Proving Temple's hypothesis for ¹A₁, ³T₂ and ¹T₂ in two electrons on charges 1/2, 3/2, 3/2, 3/2 and 3/2 (centred tetrahedron, R = 1.5 bohr)

Two electrons move in the continuum around fixed point charges: X(2), X(3), X(4) and X(5) form a regular tetrahedron, at a distance R from X(1) at its centre, where R = 1.5. In atomic units Ĥ = h₁ + h₂ + 1/r₁₂, with h = −∇²/2 − (1/2)/r_X(1) − (3/2)/r_X(2) − (3/2)/r_X(3) − (3/2)/r_X(4) − (3/2)/r_X(5). Energies omit the Coulomb energy among the centres, 4·(3/4)/1.5 + 6·(9/4)/2.4495 ≈ 7.511. The point group is Td, with X(1) at (0, 0, 0) and X(2) at (0.87, 0.87, 0.87) and the others placed by symmetry. In each of the sectors ¹A₁ (totally symmetric), ³T₂ (transforming like z) and ¹T₂, the levels are E₀ ≤ E₁ ≤ …, with each multiplet counted once. How much repulsion must a bound on E₁ keep for Temple's inequality to bound E₀?

Bounds are rounded outwards (lower ones and ρ down, upper ones up). Gaps and widths come from the printed numbers, and the gaps are rounded up.

For a normalized ψ of K symmetrized correlated Gaussians, λ = ⟨Ĥ⟩ is an upper bound and r = (Ĥ − λ)ψ is the residual. If λ < ρ ≤ E₁, then (Ĥ − E₀)(Ĥ − ρ) ≥ 0, which gives Temple's E₀ ≥ λ − ‖r‖²/(ρ − λ). Even with half its kinetic energy, h is certified to stay above −5.2. So with T the electrons' kinetic energy and any s > 0, Ĥ + c ≥ (T + s)/2 for c = 10.4 + s/2. Dividing the product by Ĥ + c discounts the residual's short wavelengths, and gives the weighted bound E₀ ≥ λ − μ(ρ + c)/(ρ − λ) for a certified μ ≥ 2⟨r|(T + s)⁻¹|r⟩. Both norms are rounded up far enough to cover the rounding of λ.

The states of h below −1.05 are counted by the eigenvalues above 1 of its Birman–Schwinger kernel. Expanding that in 1425 Sturmians, with a bound on the rest, shows that eigenvalue number 27 is at most 0.965, so there are only 26: 4×a₁ + 5×t₂ + 2×e + t₁. Gaussian orbitals |i⟩ approximate those, and 2×a₁ + t₂ + e more, marked °, allow for correlation. Bounds on their residuals prove h ≥ Σ eᵢ|i⟩⟨i| − 1.05(1 − P), where P projects on all 33. These are the main ones used below, with their radius about the centre of charge, their mean inverse distance from each kind of centre (which shows where they sit) and their e:

orbital | √⟨r²⟩ | ⟨1/r_X(1)⟩ | ⟨1/r_X(2)⟩ | e
1a₁ | 1.34 | 1.03 | 0.70 | −3.843
1t₂ | 1.70 | 0.68 | 0.74 | −3.142
2a₁ | 2.11 | 0.92 | 0.56 | −2.172
2t₂ | 2.13 | 0.56 | 0.52 | −2.050
3a₁ | 2.8 | 0.45 | 0.49 | −1.559
3t₂ | 3.2 | 0.42 | 0.38 | −1.549
1t₁ | 3.1 | 0.38 | 0.38 | −1.288
5t₂ | 3.9 | 0.33 | 0.31 | −1.161
6t₂° | 3.1 | 0.59 | 0.58 | −0.664

Without repulsion a configuration has its bare energy, the sum of its e. A state with an electron outside P is only known to lie above −3.843 − 1.05 = −4.893, a ceiling on every bound from these orbitals. Bazley's projection restores part of the repulsion: by Cauchy–Schwarz, 1/r₁₂ is at least the operator that is (Q r₁₂ Q)⁻¹ on a set Q of configurations and 0 elsewhere, so that replacement lowers every level. A bound is set either by an eigenvalue of the matrix inside Q or by something left outside. Q starts from the lowest two configurations. Each later step adds the lowest one outside if that holds the bound down, and otherwise the one that gains most at that step. The first few give a certificate: with their bare energies D on a diagonal and a rounded matrix M ≥ Q r₁₂ Q, completing squares in D + M⁻¹ − x leaves as many negative ones as there are eigenvalues below x. That is done with the exact M⁻¹ and shown rounded, without terms under 0.0005, and rounding M and x can leave it a little below the table's row for the same configurations. The conclusions use each table's last row, and not these short certificates. Each table also shows how far below λ the two bounds on E₀ fall with that ρ, rounded up.

¹A₁ has 6·7/2 (a₁⊗a₁) + 6·7/2 (t₂⊗t₂) + 3·4/2 (e⊗e) + 1·2/2 (t₁⊗t₁) = 49 configurations. With K = 64 (86 s), λ = −7.0271437, ‖r‖² = 0.0685, s = 2, c = 11.4 and μ = 1.84×10⁻⁵.

added to Q | its bare energy | ρ set by | ρ | ρ − λ | Temple gap | weighted gap
nothing |  | (1t₂)² | −6.284 | 0.7431437 | 0.0922 | 0.0001267
(1a₁)² | −3.843 − 3.843 = −7.686 | (1t₂)² | −6.284 | 0.7431437 | 0.0922 | 0.0001267
(1t₂)² | −3.142 − 3.142 = −6.284 | 1a₁ 2a₁ | −6.015 | 1.0121437 | 0.0677 | 0.0000979
1a₁ 2a₁ | −3.843 − 2.172 = −6.015 | Q's matrix | −5.667 | 1.3601437 | 0.0504 | 0.0000776
1t₂ 3t₂ | −3.142 − 1.549 = −4.691 | Q's matrix | −5.649 | 1.3781437 | 0.0498 | 0.0000768
(2a₁)² | −2.172 − 2.172 = −4.344 | Q's matrix | −5.639 | 1.3881437 | 0.0494 | 0.0000764
(2t₂)² | −2.050 − 2.050 = −4.100 | Q's matrix | −5.631 | 1.3961437 | 0.0491 | 0.0000761
all 49 |  | Q's matrix | −5.590 | 1.4371437 | 0.0477 | 0.0000744

Dropping the repulsion already gives ρ > λ. For the first three, with x = −5.668:

rows of M | rows of M⁻¹, to four decimals | diagonal of D + M⁻¹ − x
1.753  −0.493  −0.476 | 0.6435  0.1553  0.1081 | −1.3745
−0.493  1.741  0.434 | 0.1553  0.6414  −0.0925 | 0.0254
−0.476  0.434  2.210 | 0.1081  −0.0925  0.4939 | 0.1469

The quadratic form is about −1.375(v₁ − 0.113v₂ − 0.079v₃)² + 0.155(v₃ − 0.517v₂)² + 0.0015v₂². Outside Q nothing is below 1a₁ 3a₁ at −5.402, so E₁ ≥ −5.668, against the table's −5.667.

³T₂ has 6·6 (a₁⊗t₂) + 6·5/2 (t₂⊗t₂) + 6·3 (t₂⊗e) + 6·1 (t₂⊗t₁) + 3·1 (e⊗t₁) = 78 configurations. With K = 128 (120 s), λ = −6.5097731, ‖r‖² = 0.0492, s = 2, c = 11.4 and μ = 8.16×10⁻⁶.

added to Q | its bare energy | ρ set by | ρ | ρ − λ | Temple gap | weighted gap
nothing |  | 1a₁ 2t₂ | −5.893 | 0.6167731 | 0.0798 | 0.0000729
1a₁ 1t₂ | −3.843 − 3.142 = −6.985 | 1a₁ 2t₂ | −5.893 | 0.6167731 | 0.0798 | 0.0000729
1a₁ 2t₂ | −3.843 − 2.050 = −5.893 | Q's matrix | −5.475 | 1.0347731 | 0.0476 | 0.0000468
1a₁ 5t₂ | −3.843 − 1.161 = −5.004 | Q's matrix | −5.469 | 1.0407731 | 0.0473 | 0.0000466
2a₁ 2t₂ | −2.172 − 2.050 = −4.222 | Q's matrix | −5.466 | 1.0437731 | 0.0472 | 0.0000464
1a₁ 6t₂° | −3.843 − 0.664 = −4.507 | Q's matrix | −5.463 | 1.0467731 | 0.0471 | 0.0000463
1t₂ 1t₁ | −3.142 − 1.288 = −4.430 | Q's matrix | −5.460 | 1.0497731 | 0.0469 | 0.0000462
all 78 |  | Q's matrix | −5.448 | 1.0617731 | 0.0464 | 0.0000458

Dropping the repulsion already gives ρ > λ. For the first three, with x = −5.472:

rows of M | rows of M⁻¹, to four decimals | diagonal of D + M⁻¹ − x
2.30  −0.03  −0.05 | 0.4350  0.0066  0.0063 | −1.0780
−0.03  2.40  −0.44 | 0.0066  0.4255  0.0477 | 0.0045
−0.05  −0.44  3.93 | 0.0063  0.0477  0.2599 | 0.7279

The quadratic form is about −1.078(v₁ − 0.006v₂ − 0.006v₃)² + 0.728(v₃ + 0.066v₂)² + 0.0014v₂². Outside Q nothing is below 1a₁ 3t₂ at −5.392, so E₁ ≥ −5.472, against the table's −5.469.

¹T₂ has 6·6 (a₁⊗t₂) + 6·7/2 (t₂⊗t₂) + 6·3 (t₂⊗e) + 6·1 (t₂⊗t₁) + 3·1 (e⊗t₁) + 1·2/2 (t₁⊗t₁) = 85 configurations. With K = 128 (120 s), λ = −6.335741, ‖r‖² = 0.0627, s = 2, c = 11.4 and μ = 1.70×10⁻⁵.

added to Q | its bare energy | ρ set by | ρ | ρ − λ | Temple gap | weighted gap
nothing |  | (1t₂)² | −6.284 | 0.051741 | 1.22 | 0.001681
1a₁ 1t₂ | −3.843 − 3.142 = −6.985 | (1t₂)² | −6.284 | 0.051741 | 1.22 | 0.001681
(1t₂)² | −3.142 − 3.142 = −6.284 | 1a₁ 2t₂ | −5.893 | 0.442741 | 0.142 | 0.000212
1a₁ 2t₂ | −3.843 − 2.050 = −5.893 | Q's matrix | −5.713 | 0.622741 | 0.101 | 0.000156
1t₂ 3t₂ | −3.142 − 1.549 = −4.691 | Q's matrix | −5.703 | 0.632741 | 0.0991 | 0.000154
1t₂ 2t₂ | −3.142 − 2.050 = −5.192 | Q's matrix | −5.697 | 0.638741 | 0.0982 | 0.000152
1t₂ 2a₁ | −3.142 − 2.172 = −5.314 | Q's matrix | −5.693 | 0.642741 | 0.0976 | 0.000151
all 85 |  | Q's matrix | −5.664 | 0.671741 | 0.0934 | 0.000146

Dropping the repulsion already gives ρ > λ. For the first three, with x = −5.714:

rows of M | rows of M⁻¹, to four decimals | diagonal of D + M⁻¹ − x
1.728  −0.503  0.093 | 0.6246  0.1577  −0.0005 | −0.6464
−0.503  1.991  −0.361 | 0.1577  0.5568  0.0809 | −0.0132
0.093  −0.361  2.304 | −0.0005  0.0809  0.4467 | 0.2677

The quadratic form is about −0.646(v₁ − 0.244v₂ + 0.001v₃)² + 0.268(v₃ + 0.302v₂)² + 0.0009v₂². Outside Q nothing is below 1a₁ 3t₂ at −5.392, so E₁ ≥ −5.714, against the table's −5.713.

Below, E₀ is enclosed by λ and the smallest gap. Separate Ritz calculations bound E₁ from above. The width of E₀'s enclosure is given relative to the ionization energy (the ion's ground energy, from a separate trial function, less this level's upper bound: −3.842 + 7.027 = 3.185 for ¹A₁, −3.842 + 6.509 = 2.667 for ³T₂, −3.842 + 6.335 = 2.493 for ¹T₂).

sector | leading configurations of E₀ → E₁ (uncertified) | E₀ | width | E₁ | E₁ − E₀
¹A₁ | (1a₁)² (96%) → (1t₂)² (66%) | [−7.0272181, −7.0271437] | 0.0023% | [−5.59, −5.506] | [1.437, 1.522]
³T₂ | 1a₁ 1t₂ (99%) → 1a₁ 2t₂ (97%) | [−6.5098189, −6.5097731] | 0.0017% | [−5.448, −5.431] | [1.061, 1.079]
¹T₂ | 1a₁ 1t₂ (89%) → (1t₂)² (69%) | [−6.335887, −6.335741] | 0.0059% | [−5.664, −5.605] | [0.671, 0.731]

The second Ritz value of ψ's Gaussians, −5.484 in ¹A₁, −5.370 in ³T₂ and −5.596 in ¹T₂, is above E₁ and would be a false ρ. The lowest triplet is ³T₂, as the same methods give ³T₁ ≥ −5.857, ³A₁ ≥ −5.562, ³E ≥ −5.283 and at least −4.893 in every other sector.